Bounding an observable with 2-RDM conditions: 4 electrons in 5 orbitals of BeS²⁺ at 2.31 Å

BeS²⁺, with its nuclei 2.31 Å apart along z. We keep 4 electrons in 5 atom-centred combinations of ROHF/cc-pVDZ orbitals of the triplet, and freeze the other 14. They are 1 = sp(Be→S), 2 = sp(S→Be), 3 = px(S), 4 = py(S), 5 = py(Be).

H = Σ h_pq E_pq + ½ Σ (pq|rs)(E_pq E_rs − δ_qr E_ps), where E_pq = a_p†a_q + b_p†b_q, and a and b annihilate up and down electrons. Our bounds are for this finite model, defined by these rounded integrals, with h_pq = h_qp, (pq|rs) = (qp|rs) = (rs|pq) and all others zero. All energies are in millihartree.
h11 = −1739, h22 = −2343, h33 = −2165, h44 = −2163, h55 = −1377, h12 = −235, h45 = −56
(11|11) = 462, (11|22) = 330, (11|33) = 271, (11|44) = 268, (11|55) = 360, (22|22) = 589, (22|33) = 469, (22|44) = 472, (22|55) = 235, (33|33) = 500, (33|44) = 449, (33|55) = 203, (44|44) = 511, (44|55) = 204, (55|55) = 372
(12|12) = 12, (13|13) = 6, (14|14) = 3, (15|15) = 57, (23|23) = 42, (24|24) = 42, (25|25) = 1, (34|34) = 28, (35|35) = 1, (45|45) = 2
(11|12) = 33, (11|45) = 7, (22|12) = 19, (22|45) = 5, (33|12) = 1, (55|12) = 14
(12|45) = 3, (13|23) = 4, (14|15) = 7, (14|24) = 2, (14|25) = 1, (15|24) = 11, (24|25) = 3

We want two-sided bounds on A = E54, the bond order between py(S) and py(Be), in the lowest triplet. Which conditions matter for it? The variational 2-RDM (two-electron reduced density matrix) lower bound, or bootstrap, is a semidefinite program. Its unknowns are the one- and two-body moments (expectation values), and it minimizes ⟨H⟩ under conditions that the true state meets. The moments that it finds, the minimizer, need not be those of any state. They can be taken real, and averaged over spin rotations and the changes of orbitals' signs that leave H unchanged. For an open shell, averaging over rotations makes the program smaller but the bound weaker. We start with the sum rules ⟨N⟩ = 4, ⟨E_pq N⟩ = 4⟨E_pq⟩ and ⟨S²⟩ = 2, and with ⟨O†O⟩ ≥ 0 for every O that removes two electrons (the P condition), adds two (Q) or moves one (G). To bound A, we minimize ⟨A⟩ or ⟨−A⟩ instead, with the ceiling ⟨H⟩ ≤ −6587.65, which is just above the energy of CI in the configurations 11110, 02110, 20110, 02101, 11101 and 20101. We build several such CI states with the help of the exact eigenvector, and pick one with a small error. At each step we try further conditions, going on to larger ones, up to a limit, if none gains much. We shortlist them by their results, and from that list keep the cheapest that narrows the range at least half as much as the best. Tables also give the gain in the energy bound.

For orbital 1, say, α1 = a1†a1, β1 = b1†b1, α1′ = 1 − α1, n1 = E11, m1 = 2 − n1, q1 = n1 − 1, S1 is its spin, and s1 projects on single occupation. A configuration lists the number of electrons in each orbital. We compare with a trial state, here the lowest triplet eigenvector, at −6587.905. Its main configurations, with their weights rounded down, are 11110 54.5%, 02110 35.3%, 20110 7.9%, 02101 1.1%, 11101 0.84%, 20101 0.05%. Numbers are computed in floating point unless they are called proved. Proved bounds are rounded outwards. Unproved energies and gains can be off by 1 in their last digit, as we round them so that they add up. Working uses the printed numbers, an expectation value given without working uses the unrounded moments, and a 0 may be a small number rounded.

The trial state has ⟨A⟩ = 0.1395. Adding λA to H, made Hermitian, would change its energy by λ⟨A⟩ − ½χλ² to second order, with χ = 1.33 per hartree. So actual states with a small extra energy g can shift ⟨A⟩ by about √(2χg). P, Q and G bound the energy by −6589.975, which is g = 2.325 below the ceiling, and that suggests a range of ±0.0786. Diagonalizing H + λA for all λ shows that actual triplet states within that g shift it by −0.0803 and +0.0765 at most.

Step 1. The range is 0.0682 to 0.2231, a width of 0.1549. We always look at the end that is further from the trial state's value. Here that is the upper end, the minimizer of ⟨−A⟩. We show a few of the moments, rounded, in units of 10⁻⁴. We mostly pick ones that differ a lot from the trial state's, or that A or a test below depends on.
moment | meaning | trial state | minimizer
n5 | electrons in py(Be) | 215 | 579
s4 | py(S) singly occupied | 9790 | 9448
S1·S2 | spin correlation of sp(Be→S) and sp(S→Be) | −4072 | −4122
S2·S3 | spin correlation of sp(S→Be) and px(S) | 448 | 610
E54 | an electron from py(S) to py(Be) | 1395 | 2231
E54m4 | an electron from py(S) to py(Be), times holes in py(S) | 1394 | 2223
E21E54 | electrons from sp(Be→S) to sp(S→Be) and from py(S) to py(Be) | 1500 | 2497
Against the trial state, the minimizer changes the terms of H that move no electrons by +5.60. Among the others, it saves most on moving an electron from py(S) to py(Be) (−8.22).

In the first two steps we search separately for broken equations ⟨[H, E_pq]⟩ = 0, and may reserve a numbered test for one of them, even if other kinds of test promise more. To find the other numbered tests, we scan thousands of simple inequalities at the minimizer, and pick a few that it breaks, favouring short ones with a large estimated gain.

(1) An eigenstate's energy doesn't change to first order when py(Be) is rotated into py(S), so ⟨[H, E45]⟩ = 0. We write out the commutator's largest terms, with the moments as plain numbers, and add the others last.
⟨[H, E45]⟩ = ⟨−303 E54m4 + 49 + 237 E54q2 − 92 E54 − 92 E54q1 + 41 E24E52 + 27 E34E53 + …⟩ = −303(0.2223) + 49 + 237(0.1006) − 92(0.2231) − 92(−0.1013) + 41(−0.1685) + 27(−0.2221) + (−10.02) ≈ −28.65, which is impossible.

(2) W = 5 S1·S2 − 3 S2·S3 vanishes unless sp(S→Be) has an unpaired electron. If only orbital 1 has one too, W ≥ −15/4, and if only 3 has, W ≥ −¾. If both have, W is ½ in the quartet and −4 or 3 in the doublets. So W ≥ −4 s2.
⟨4 s2 + 5 S1·S2 − 3 S2·S3⟩ = 4(5530) + 5(−4122) − 3(610) = −320, which is impossible. The trial state gives 448.

Erdahl's T1 condition is ⟨O†O + OO†⟩ ≥ 0 for any sum O of products of three annihilators. The three-body terms cancel.
(3) This tests the spins and occupations of sp(Be→S), sp(S→Be) and px(S) with the T1 operators u = a1a2b3, v = a1b2a3 and w = b1a2a3, writing (u,v) for ⟨u†v + vu†⟩.
(u,u) = ⟨α1α2β3 + α1′α2′β3′⟩ = ⟨¼ + ¼ q1q2 + ¼ q1q3 + ¼ q2q3 + ⅓ S1·S2 − ⅓ S1·S3 − ⅓ S2·S3⟩ = 2500 + ¼(−4469) + ¼(9) + ¼(−4) + ⅓(−4122) − ⅓(−610) − ⅓(610) = 10
(v,v) = ⟨α1β2α3 + α1′β2′α3′⟩ = ⟨¼ + ¼ q1q2 + ¼ q1q3 + ¼ q2q3 − ⅓ S1·S2 + ⅓ S1·S3 − ⅓ S2·S3⟩ = 2500 + ¼(−4469) + ¼(9) + ¼(−4) − ⅓(−4122) + ⅓(−610) − ⅓(610) ≈ 2351
(w,w) = ⟨β1α2α3 + β1′α2′α3′⟩ = ⟨¼ + ¼ q1q2 + ¼ q1q3 + ¼ q2q3 − ⅓ S1·S2 − ⅓ S1·S3 + ⅓ S2·S3⟩ = 2500 + ¼(−4469) + ¼(9) + ¼(−4) − ⅓(−4122) − ⅓(−610) + ⅓(610) ≈ 3165
(u,v) = ⟨−a2†b3†b2a3⟩ = ⟨⅔ S2·S3⟩ = ⅔(610) ≈ 407
(u,w) = ⟨−a1†b3†b1a3⟩ = ⟨⅔ S1·S3⟩ = ⅔(−610) ≈ −407
(v,w) = ⟨−a1†b2†b1a2⟩ = ⟨⅔ S1·S2⟩ = ⅔(−4122) = −2748
For O = 8u − 5v − 3w, (O,O) = 64(10) + 25(2351) + 9(3165) − 80(407) − 48(−407) + 30(−2748) = −7564, which is impossible. The trial state gives 1215.

T2 is like T1, but for products of a creator followed by two annihilators. Braces limit O to some orbitals. Three sets in braces give the orbitals for each of O's three factors. Doublet or quartet limits O to that spin. We can ask that a few orbitals have a positive reduced density matrix, with only the electron numbers and spins that the other orbitals can complete. Its higher moments are new unknowns, shared with any other condition on those orbitals. A triangle inequality says that the probabilities of an occupation pattern on three spin orbitals and of its opposite have a nonnegative sum. The Brillouin conditions are ⟨[H, E_pq]⟩ = 0, which holds in any eigenstate.
A condition's cost is its number of Lagrange multipliers: one for an equation or inequality, and r(r + 1)/2 for each spin block with r rows, which makes 1000 for P, Q and G.
To search for good orbitals for a type of condition, we estimate the gains of many choices for the end that we look at, solve with up to three of the most promising, and list the best for that end. Other candidates may just take the orbitals of a numbered test. In all we solve with 16 conditions, and list 10.
condition | cost | energy gain | least ⟨A⟩ | greatest ⟨A⟩ | width
(3) alone | 1 | 0.587 | 0.0762 | 0.2114 | 0.1352
(1) alone | 1 | 0.000 | 0.1153 | 0.1727 | 0.0574
(3) with any coefficients | 6 | 0.777 | 0.0789 | 0.2075 | 0.1286
Brillouin conditions | 10 | 0.000 | 0.1158 | 0.1712 | 0.0554
T1 on {1}{2}{3,4,5} | 27 | 1.377 | 0.0923 | 0.1935 | 0.1012
(2) for every choice of orbitals | 60 | 0.090 | 0.0695 | 0.2200 | 0.1505
density matrix of {1,2,3} | 76 | 1.157 | 0.0849 | 0.1954 | 0.1105
quartet T2 on {1,4,5}†{1,4,5}{2,4,5} | 171 | 0.209 | 0.0701 | 0.2194 | 0.1493
T1 on {1,2,3,4} | 220 | 1.585 | 0.0974 | 0.1866 | 0.0892
all triangle inequalities | 240 | 0.007 | 0.0684 | 0.2230 | 0.1546
The Brillouin conditions close 0% of the energy gap, but 64% of the range. We keep (1) alone.

Step 2. We look at the upper end, the minimizer of ⟨−A⟩.
moment | meaning | trial state | minimizer
q1 | excess electrons in sp(Be→S) | −2856 | −3151
S1·S3 | spin correlation of sp(Be→S) and px(S) | −487 | −671
S2·S3 | spin correlation of sp(S→Be) and px(S) | 448 | 656
E21 | an electron from sp(Be→S) to sp(S→Be) | 9265 | 9101
E54 | an electron from py(S) to py(Be) | 1395 | 1727

(4) An eigenstate's energy doesn't change to first order when sp(S→Be) is rotated into sp(Be→S), so ⟨[H, E12]⟩ = 0.
⟨[H, E12]⟩ = ⟨310 E21 − 235 E21n2 − 108 E21m1 + 211 q1 − 211 q2 + 33 s1 − 39 E41E24 + …⟩ = 310(0.9101) − 235(0.6377) − 108(0.6345) + 211(−0.3151) − 211(0.3082) + 33(0.5406) − 39(−0.4084) + 15.95 ≈ −18.05, which is impossible.

(5) This tests the spins and occupations of sp(Be→S), sp(S→Be) and px(S) with the T2 operators u = a3†a1a2 and v = b3†b1a2.
(u,u) = ⟨α1α2α3′ + α1′α2′α3⟩ = ⟨¼ + ¼ q1q2 − ¼ q1q3 − ¼ q2q3 + ⅓ S1·S2 − ⅓ S1·S3 − ⅓ S2·S3⟩ = 2500 + ¼(−4581) − ¼(36) − ¼(−19) + ⅓(−4013) − ⅓(−671) − ⅓(656) ≈ 17.8
(v,v) = ⟨β1α2β3′ + β1′α2′β3⟩ = ⟨¼ + ¼ q1q2 − ¼ q1q3 − ¼ q2q3 − ⅓ S1·S2 − ⅓ S1·S3 + ⅓ S2·S3⟩ = 2500 + ¼(−4581) − ¼(36) − ¼(−19) − ⅓(−4013) − ⅓(−671) + ⅓(656) = 3130.5
(u,v) = ⟨a1†b3†b1a3⟩ = ⟨−⅔ S1·S3⟩ = −⅔(−671) ≈ 447
For O = 7u − v, (O,O) = 49(17.8) + 3130.5 − 14(447) ≈ −2255, which is impossible. The trial state gives 543.

T2′ extends T2 by letting each of its two squares add its own single annihilators, on any of the same orbitals, to O.
We solve with 11 conditions, and list 7.
condition | cost | energy gain | least ⟨A⟩ | greatest ⟨A⟩ | width
(4) alone | 1 | 0.000 | 0.1158 | 0.1712 | 0.0554
T2 on {3}†{1}{2} | 4 | 0.821 | 0.1194 | 0.1670 | 0.0476
Brillouin conditions | 10 | 0.000 | 0.1158 | 0.1712 | 0.0554
(5) for every choice of orbitals | 60 | 0.959 | 0.1207 | 0.1664 | 0.0457
density matrix of {1,2,3} | 76 | 1.157 | 0.1224 | 0.1599 | 0.0375
T2′ on {3,4}†{1}{2} | 81 | 1.468 | 0.1242 | 0.1603 | 0.0361
T1 on {1,2,3,4} | 220 | 1.585 | 0.1264 | 0.1578 | 0.0314
The Brillouin conditions close 0% of the energy gap, and 3% of the range. We keep the density matrix of {1,2,3}.

Step 3. We look at the upper end, the minimizer of ⟨−A⟩.
moment | meaning | trial state | minimizer
n5 | electrons in py(Be) | 215 | 321
q1 | excess electrons in sp(Be→S) | −2856 | −3051
q1q4 | excess electrons in sp(Be→S) times excess electrons in py(S) | 113 | 212
S2·S4 | spin correlation of sp(S→Be) and py(S) | 448 | 479
E54 | an electron from py(S) to py(Be) | 1395 | 1599

(6) This tests the spins and occupations of sp(Be→S), sp(S→Be) and py(S) with the T2 operators u = E42a1 and v = E41a2.
(u,u) = ⟨½ + ½ q1q2 − ½ q1q4 − ½ q2q4 − 2 S2·S4⟩ = 1766
(v,v) = ⟨½ + ½ q1q2 − ½ q1q4 − ½ q2q4 − 2 S1·S4⟩ = 3666
(u,v) = ⟨−¼ − ¼ q1q2 + ¼ q1q4 + ¼ q2q4 − S1·S2 + S1·S4 + S2·S4⟩ = 2668
For O = 3u − 2v, (O,O) = 9(1766) + 4(3666) − 12(2668) = −1458, which is impossible. The trial state gives 148.

(7) This tests the spins and occupations of sp(Be→S), sp(S→Be) and py(S) with the T1 operators u = a1a2b4, v = a1b2a4 and w = b1a2a4.
(u,u) = ⟨α1α2β4 + α1′α2′β4′⟩ = ⟨¼ + ¼ q1q2 + ¼ q1q4 + ¼ q2q4 + ⅓ S1·S2 − ⅓ S1·S4 − ⅓ S2·S4⟩ = 21
(v,v) = ⟨α1β2α4 + α1′β2′α4′⟩ = ⟨¼ + ¼ q1q2 + ¼ q1q4 + ¼ q2q4 − ⅓ S1·S2 + ⅓ S1·S4 − ⅓ S2·S4⟩ = 2388
(w,w) = ⟨β1α2α4 + β1′α2′α4′⟩ = ⟨¼ + ¼ q1q2 + ¼ q1q4 + ¼ q2q4 − ⅓ S1·S2 − ⅓ S1·S4 + ⅓ S2·S4⟩ = 3022
(u,v) = ⟨−a2†b4†b2a4⟩ = ⟨⅔ S2·S4⟩ = 319
(u,w) = ⟨−a1†b4†b1a4⟩ = ⟨⅔ S1·S4⟩ = −314
(v,w) = ⟨−a1†b2†b1a2⟩ = ⟨⅔ S1·S2⟩ = −2681
For O = 12u − 7v − 5w, (O,O) = 144(21) + 49(2388) + 25(3022) − 168(319) − 120(−314) + 70(−2681) = −7996, which is impossible. The trial state gives 445.

condition | cost | energy gain | least ⟨A⟩ | greatest ⟨A⟩ | width
Brillouin conditions | 10 | 0.000 | 0.1229 | 0.1589 | 0.0360
quartet T1 | 55 | 0.000 | 0.1224 | 0.1599 | 0.0375
(6) for every choice of orbitals | 60 | 0.479 | 0.1261 | 0.1557 | 0.0296
(7) for every choice of orbitals | 60 | 0.471 | 0.1256 | 0.1545 | 0.0289
density matrix of {1,2,4} | 76 | 0.733 | 0.1288 | 0.1525 | 0.0237
T1 on {1,2}{1,4,5}{2,4,5} | 181 | 0.784 | 0.1288 | 0.1504 | 0.0216
T2 on {1,2,4}†{1,4}{2,4} | 276 | 0.569 | 0.1270 | 0.1548 | 0.0278
quartet T2 on {1,2,4,5} | 300 | 0.072 | 0.1224 | 0.1587 | 0.0363
We keep (7) for every choice of orbitals.

Step 4. We look at the upper end, the minimizer of ⟨−A⟩.
moment | meaning | trial state | minimizer
n5 | electrons in py(Be) | 215 | 296
q2q4 | excess electrons in sp(S→Be) times excess electrons in py(S) | −114 | −182
S1·S4 | spin correlation of sp(Be→S) and py(S) | −490 | −410
E54 | an electron from py(S) to py(Be) | 1395 | 1545
E21q4 | an electron from sp(Be→S) to sp(S→Be), times excess electrons in py(S) | −173 | −193

(8) This tests the amplitude for moving an electron from sp(Be→S) to sp(S→Be) with the T1 operators u = a2a4b4, v = a1a2b2 and w = a1a4b4.
(u,u) = ⟨α2α4β4 + α2′α4′β4′⟩ = ⟨½ − ½ s4 + ½ q2q4⟩ = 5000 − ½(9741) + ½(−182) = 38.5
(v,v) = ⟨α1α2β2 + α1′α2′β2′⟩ = ⟨½ − ½ s2 + ½ q1q2⟩ = 5000 − ½(5451) + ½(−4544) = 2.5
(w,w) = ⟨α1α4β4 + α1′α4′β4′⟩ = ⟨½ − ½ s4 + ½ q1q4⟩ = 5000 − ½(9741) + ½(185) = 222
(u,v) = ⟨−a4†b4†b2a1⟩ = ⟨−½ E41E42⟩ = −½(13) = −6.5
(u,w) = ⟨−a2†a1 + a2†a1α4 + a2†a1β4⟩ = ⟨½ E21q4⟩ = ½(−193) = −96.5
(v,w) = ⟨a4†b4†b2a2⟩ = ⟨½ E42²⟩ = ½(17) = 8.5
For O = 5u + 2v + 2w, (O,O) = 25(38.5) + 4(2.5) + 4(222) + 20(−6.5) + 20(−96.5) + 8(8.5) = −131.5, which is impossible. The trial state gives 99.

We solve with 13 conditions, and list 7.
condition | cost | energy gain | least ⟨A⟩ | greatest ⟨A⟩ | width
(8) with any coefficients | 6 | 0.025 | 0.1256 | 0.1545 | 0.0289
Brillouin conditions | 10 | 0.000 | 0.1261 | 0.1538 | 0.0277
T2 on {4,5}†{1,2}{1,3} | 126 | 0.129 | 0.1267 | 0.1530 | 0.0263
T1 on {1,2,4,5} | 220 | 0.325 | 0.1289 | 0.1502 | 0.0213
all triangle inequalities | 240 | 0.000 | 0.1256 | 0.1545 | 0.0289
quartet T2 on {1,2,4,5} | 300 | 0.000 | 0.1258 | 0.1544 | 0.0286
density matrix of {1,2,4,5} | 361 | 0.412 | 0.1301 | 0.1485 | 0.0184
We keep T1 on {1,2,4,5}.

For comparison, we add whole conditions to P, Q and G in place of ours.
condition | cost | energy gap | width | width with the Brillouin conditions too
all of T1 | 875 | 0.146 | 0.0654 | 0.0210
all of T2′ | 10455 | 0.012 | 0.0533 | 0.0169

For the member of the multiplet with Sz = S, which S₊ annihilates, instead of the average over rotations, P, Q and G alone would cost 2795 and leave an energy gap of 0.006.

For the conditions that we kept, the Lagrange multipliers write A and −A as constants plus terms with nonnegative expectation values (sum-of-squares certificates, too long to print). Rounding them and the trial state, checking in exact arithmetic and rounding the result outwards proves 0.1288 ≤ ⟨A⟩ ≤ 0.1503.